Three-index conditions on a few orbitals: triplet MgSi, (6e, 8o)

The bond length is set to 2.56 Å. H is the Coulomb Hamiltonian of 6 electrons in the 8 natural orbitals of a ³A₂ CASSCF/cc-pVTZ solution, with 10 inner orbitals (6 a₁, 2 b₁, 2 b₂) kept full. This finite model is defined by its integrals in double precision, and its lower bounds say nothing about the continuum.

Orbitals (C2v labels; main atomic weights; outer means beyond the valence shells):
1 (a₁): σ on Si; Si 3s 87%, Mg 3s 10%
2 (a₁): σ; Mg 3s 56%, Si 3p 32%
3 (b₁), 4 (b₂): Si 3pπ
5 (a₁): nonbonding σ; Si 3p 53%, Mg 3s 23%
6 (b₁), 7 (b₂): partly outer Si dπ
8 (a₁): outer Si dσ

The determinant Φ with occupations |22110000⟩ and unpaired spins up lies at −488.4676 hartree. E is H's lowest triplet eigenvalue, in millihartree (mEh) from there, and −E will be called the correlation energy. On which orbitals must T1 and T2′ be imposed to mend the DQG lower bound?

Energy bounds are rounded outwards (lower ones down, upper ones up). The gaps and percentages that follow come from the printed numbers.

⟨H⟩ is linear in the one- and two-electron density matrices (the moments), so its minimum under conditions that every state obeys is a lower bound, here certified in interval arithmetic. The minimizing moments are called the optimum. With annihilators a, occupations n = a†a and their total N, ⟨B†B⟩ ≥ 0 for any linear combination B of monomials aa (D), a†a† (Q) or a†a (G). For aaa (T1) or a†aa (T2), the three-electron terms cancel in ⟨B†B + BB†⟩ ≥ 0. T2′ is ⟨B†B + CC†⟩ ≥ 0, where C is of type a†aa and B adds single annihilators to it. With S_z = S = 1, the sum rules are ⟨X(N↑ − 4)⟩ = ⟨X(N↓ − 2)⟩ = ⟨XS₊⟩ = 0 for X = 1 or a†a.

Full CI (384 ³A₂ functions) gives a state Ψ with the leading weights |22110000⟩ 0.780, |20112000⟩ 0.091, |21111000⟩ 0.076, |11111001⟩ 0.0071, |12011100⟩ 0.0049, |12101010⟩ 0.0049 and occupations 1.955, 1.703, 0.994, 0.994, 0.292, 0.021, 0.021, 0.020. Ψ proves E ≤ −76.162 and is numerically exact, so a lower bound's gap to that is its own slack. DQG gives E ≥ −88.36 in 0.6 s, a gap of 12.198 mEh, or 16% of the correlation energy.

Restricted to k orbitals, T1 and T2′ are matrices with one row for each operator, or C(2k,3) + 2k C(2k,2) + 2k rows. The DQG optimum, with (uncertified) occupations 1.942, 1.682, 0.977, 0.977, 0.338, 0.029, 0.029, 0.028, violates them by over 10⁻⁵ on 3 of the 28 pairs, 23 of the 56 triples and 55 of the 70 quadruples of orbitals. An eigenvalue is the least value of a condition's mean square over B with coefficients of norm 1. Each line below adds the conditions on one of the most violated sets to DQG, or on all sets of a size at once, as separate matrices.
orbitals | rows | lowest eigenvalue | E ≥ | DQG gap closed
{3,6} | 32 | −0.0011 | −88.36 | 0%
{4,7} | 32 | −0.0011 | −88.36 | 0%
{1,2,5} | 116 | −0.021 | −87.39 | 8.0%
{2,3,5} | 116 | −0.0090 | −88.33 | 0.2%
{2,4,5} | 116 | −0.0090 | −88.33 | 0.2%
{1,2,5,8} | 288 | −0.024 | −86.30 | 17%
{1,2,5,6} | 288 | −0.021 | −87.30 | 8.7%
{1,2,5,7} | 288 | −0.021 | −87.30 | 8.7%
{1,2,3,5} | 288 | −0.021 | −87.31 | 8.6%
all pairs | 896 | – | −88.35 | 0.1%
all triples | 6496 | – | −87.29 | 8.8%

Now grow the best of those quadruples, 1 [σ on Si], 2 [σ], 5 [nonbonding σ] and 8 [outer Si dσ], by adding each time the orbital that exposes the lowest eigenvalue. The DQG optimum violates T1 on the set. For B = a₈↑a₅↑a₂↑ (braces are anticommutators), {B†, B} = n₂↑n₅↑n₈↑ + (1−n₂↑)(1−n₅↑)(1−n₈↑) = 1 − n₂↑ − n₅↑ − n₈↑ + n₂↑n₅↑ + n₂↑n₈↑ + n₅↑n₈↑ has the mean 0.010 in Ψ, but −0.002 in that optimum.
The DQG optimum violates T2′ on the set. Take B₁ = a†₁↓a₅↓a₅↑ and B₂ = a†₁↓a₂↓a₂↑.
rounded mean of | Ψ | DQG
{B₁†, B₁} = (1−n₁↓)n₅↑n₅↓ + n₁↓(1−n₅↑)(1−n₅↓) = n₁↓ − n₁↓n₅↑ − n₁↓n₅↓ + n₅↑n₅↓ | 0.794 | 0.770
{B₂†, B₂} = (1−n₁↓)n₂↑n₂↓ + n₁↓(1−n₂↑)(1−n₂↓) | 0.110 | 0.081
{B₁†, B₂} = [(1−n₁↓) + n₁↓]a†₅↑a†₅↓a₂↓a₂↑ = a†₅↑a†₅↓a₂↓a₂↑ | −0.269 | −0.271
In the last column the cross term's size exceeds the Cauchy–Schwarz limit √(0.770×0.081) = 0.250. For B = B₁ + 3B₂, ⟨B†B + BB†⟩ = 0.770 + 9×0.081 − 6×0.271 = −0.127, against 0.170 in Ψ. With 288 rows on {1,2,5,8} (0.8 s), E ≥ −86.30: 17% of the DQG gap is closed.

Adding orbital 3, 4, 6 or 7 would expose an eigenvalue of −0.0036, −0.0036, −0.0015 or −0.0015, so 3 [Si 3pπ] is next. With 580 rows on {1,2,3,5,8} (1.1 s), E ≥ −86.13: 18% of the DQG gap is closed.

Adding orbital 4, 6 or 7 would expose an eigenvalue of −0.0087, −0.013 or −0.0023, so 6 [partly outer Si dπ] is next. The previous optimum violates T1 on the enlarged set. For B = a₆↑a₃↑a₂↑, {B†, B} = n₂↑n₃↑n₆↑ + (1−n₂↑)(1−n₃↑)(1−n₆↑) = 1 − n₂↑ − n₃↑ − n₆↑ + n₂↑n₃↑ + n₂↑n₆↑ + n₃↑n₆↑ has the mean 0.0019 in Ψ, but −0.0016 in that optimum.
The previous optimum violates T2′ on the enlarged set. Take B₁ = a†₃↓a₆↑a₂↑ and B₂ = a†₅↓a₆↑a₃↑.
rounded mean of | Ψ | optimum
{B₁†, B₁} = n₂↑(1−n₃↓)n₆↑ + (1−n₂↑)n₃↓(1−n₆↑) = n₃↓ − n₂↑n₃↓ + n₂↑n₆↑ − n₃↓n₆↑ | 0.0085 | 0.0044
{B₂†, B₂} = n₃↑(1−n₅↓)n₆↑ + (1−n₃↑)n₅↓(1−n₆↑) | 0.0064 | 0.0024
{B₁†, B₂} = −[n₆↑ + (1−n₆↑)]a†₂↑a†₅↓a₃↓a₃↑ = −a†₂↑a†₅↓a₃↓a₃↑ | 0.0040 | 0.0054
In the last column the cross term's size exceeds the Cauchy–Schwarz limit √(0.0044×0.0024) = 0.0032. For B = B₁ − B₂, ⟨B†B + BB†⟩ = 0.0044 + 0.0024 − 2×0.0054 = −0.0040, against 0.0069 in Ψ. With 1,024 rows on {1,2,3,5,6,8} (2.7 s), E ≥ −83.45: 40% of the DQG gap is closed.

Adding orbital 4 or 7 would expose an eigenvalue of −0.0087 or −0.0044, so 4 [Si 3pπ] is next. The previous optimum violates T1 on the enlarged set. Take B₁ = a₈↑a₃↑a₁↓ and B₂ = a₄↓a₄↑a₃↑.
rounded mean of | Ψ | optimum
{B₁†, B₁} = n₁↓n₃↑n₈↑ + (1−n₁↓)(1−n₃↑)(1−n₈↑) = 1 − n₁↓ − n₃↑ − n₈↑ + n₁↓n₃↑ + n₁↓n₈↑ + n₃↑n₈↑ | 0.0106 | 0.0127
{B₂†, B₂} = n₃↑n₄↑n₄↓ + (1−n₃↑)(1−n₄↑)(1−n₄↓) | 0.0075 | 0.0001
{B₁†, B₂} = −[n₃↑ + (1−n₃↑)]a†₁↓a†₈↑a₄↓a₄↑ = −a†₁↓a†₈↑a₄↓a₄↑ | −0.0028 | −0.0045
In the last column the cross term's size exceeds the Cauchy–Schwarz limit √(0.0127×0.0001) = 0.0011. For B = B₁ + 2B₂, ⟨B†B + BB†⟩ = 0.0127 + 4×0.0001 − 4×0.0045 = −0.0049, against 0.0294 in Ψ. With 1,652 rows on {1,2,3,4,5,6,8} (3.7 s), E ≥ −82.40: 49% of the DQG gap is closed.

Orbital 7 [partly outer Si dπ] comes last. The previous optimum violates T1 on the enlarged set. Take B₁ = a₇↓a₇↑a₅↑ and B₂ = a₇↑a₄↑a₁↓.
rounded mean of | Ψ | optimum
{B₁†, B₁} = n₅↑n₇↑n₇↓ + (1−n₅↑)(1−n₇↑)(1−n₇↓) = 1 − n₅↑ − n₇↑ − n₇↓ + n₅↑n₇↑ + n₅↑n₇↓ + n₇↑n₇↓ | 0.8244 | 0.8087
{B₂†, B₂} = n₁↓n₄↑n₇↑ + (1−n₁↓)(1−n₄↑)(1−n₇↑) | 0.0047 | 0.0007
{B₁†, B₂} = −[n₇↑ + (1−n₇↑)]a†₅↑a†₇↓a₄↑a₁↓ = −a†₅↑a†₇↓a₄↑a₁↓ | 0.0245 | 0.0394
In the last column the cross term's size exceeds the Cauchy–Schwarz limit √(0.8087×0.0007) = 0.0238. For B = B₁ − 14B₂, ⟨B†B + BB†⟩ = 0.8087 + 196×0.0007 − 28×0.0394 = −0.1573, against 1.0596 in Ψ.
The previous optimum violates T2′ on the enlarged set. Take B₁ = a†₁↓a₈↑a₇↑, B₂ = a†₂↓a₇↑a₅↑ and B₃ = a†₄↓a₇↑a₄↑.
rounded mean of | Ψ | optimum
{B₁†, B₁} = (1−n₁↓)n₇↑n₈↑ + n₁↓(1−n₇↑)(1−n₈↑) = n₁↓ − n₁↓n₇↑ − n₁↓n₈↑ + n₇↑n₈↑ | 0.9527 | 0.9554
{B₂†, B₂} = (1−n₂↓)n₅↑n₇↑ + n₂↓(1−n₅↑)(1−n₇↑) | 0.7994 | 0.7882
{B₃†, B₃} = n₄↑(1−n₄↓)n₇↑ + (1−n₄↑)n₄↓(1−n₇↑) | 0.0233 | 0.0197
{B₁†, B₂} = [n₇↑ + (1−n₇↑)]a†₂↓a†₈↑a₅↑a₁↓ = a†₂↓a†₈↑a₅↑a₁↓ | −0.0110 | −0.0114
{B₁†, B₃} = [n₇↑ + (1−n₇↑)]a†₄↓a†₈↑a₄↑a₁↓ = a†₄↓a†₈↑a₄↑a₁↓ | 0.0366 | 0.0392
{B₂†, B₃} = −[n₇↑ + (1−n₇↑)]a†₄↓a†₅↑a₄↑a₂↓ = −a†₄↓a†₅↑a₄↑a₂↓ | 0.1226 | 0.1235
For B = B₁ + 3B₂ − 17B₃, the last column gives ⟨B†B + BB†⟩ = 0.9554 + 9×0.7882 + 289×0.0197 − 6×0.0114 − 34×0.0392 − 102×0.1235 = −0.2557, against 1.0654 in Ψ. With 2,496 rows on {1,2,3,4,5,6,7,8} (8.5 s), E ≥ −76.666: 96% of the DQG gap is closed, and 0.504 mEh (0.66% of the correlation energy) is left.

So 7 of the 8 orbitals, with 66% of the rows, bring 51% of what all 8 gain.